76 electrons with spin and two valleys in a two-dimensional parabolic dot

N = 76 electrons with spin and two valleys have H = Σ½(pᵢ² + rᵢ²) + ΣV(rᵢⱼ) on ℝ², in oscillator units, with V = 2/r for each of 2850 pair distances r. E is the ground-state energy.

Bounds are rounded outwards (lower ones down, upper ones up), and the constants in the Onsager bound in the safe direction; a tiny safety margin can shift even round values. Gaps come from the printed numbers.

Filling shells gives 4 × 1 + 8 × 2 + 12 × 3 + 16 × 4 + 20 × 5 + 16 × 6 = 316 for V = 0, of which 315 is internal. Keeping fractions x of the internal kinetic energy and y of the trap leaves 315√(xy).

Tangent: convexity in r² gives 1/r ≥ 3/(2 × 5.5) − r²/(2 × 5.5³). Over 2850 pairs that uses 76 × 2/5.5³ = 0.91360 of the trap, so E ≥ 1 + 315√0.08640 + 8550/5.5, at least 1648.13.

Pairs: give them 0.5 of the kinetic energy and 0.96 of the trap, as 1p²/76 + 0.96r²/152 + 2/r each. Its levels are certified to be at least 0.5703 if even and 0.5707 if odd, and the Young diagram [4¹⁹] allows the most even pairs, (2850 − 570)/2 = 1140. So E ≥ 1 + 315√(0.5 × 0.04) + 1140 × 0.5703 + 1710 × 0.5707 ≥ 1671.58. Giving them everything, as Hall and Post do, yields 1669.38.

Onsager: centre a countercharge 76 on the centre of mass, ρ = 0, with surface density ∝ √(7.25² − ρ²). In the plane its potential is at least 57π(1 − ρ²/105.125)/7.25, and its self-energy is 1732.8π/7.25. Spreading each electron on a sphere of radius 7.25/√228 costs at most √228/7.25. As field energy is positive, ΣV + 0.939812 × ½Σρᵢ² ≥ 2 × (1126.2934 − 158.2862) up to rounding, so E ≥ 1 + 315√0.060188 + 1936.0144, at least 2014.29.

From above, average the C(24, 16) determinants of least quanta at internal frequency Ω. By relative quanta q, with 1/r in units of √(πΩ/2):
q | pairs | ⟨1/r⟩ | product
0 | 189393/736 | 1 | 257.327
1 | 416585/736 | 1/2 | 283.006
2 | 532503/1472 | 1/2 | 180.877
3 | 51165/92 | 3/8 | 208.553
4 | 105195/368 | 3/8 | 107.196
5 | 137415/368 | 5/16 | 116.691
6 | 119931/736 | 5/16 | 50.922
7 | 16205/92 | 35/128 | 48.164
8 | 44037/736 | 35/128 | 16.361
9 | 32025/736 | 63/256 | 10.708
10 | 10395/1472 | 63/256 | 1.738
The sum is 1281.543, so the energy is 1 + 157.5(Ω + 1/Ω) + 3212.352√Ω, and Ω = 0.21 gives E ≤ 2256.16.

Relative to the shift 2256.16 − 316, the gaps are 31% for the tangent, 30% for pairs and 12% for Onsager, so 2014.29 ≤ E ≤ 2256.16.

For other N:
N | free | tangent point | tangent bound | radius | Onsager | Ω | upper
38 | 112 | 4.4 | 516.76 | 5.8 | 596.85 | 0.23 | 702.50
75 | 310 | 5.45 | 1612.22 | 7.2 | 1968.63 | 0.21 | 2206.59
77 | 322 | 5.5 | 1684.54 | 7.25 | 2060.61 | 0.21 | 2306.17
152 | 888 | 6.85 | 5233.47 | 9.05 | 6664.60 | 0.18 | 7214.06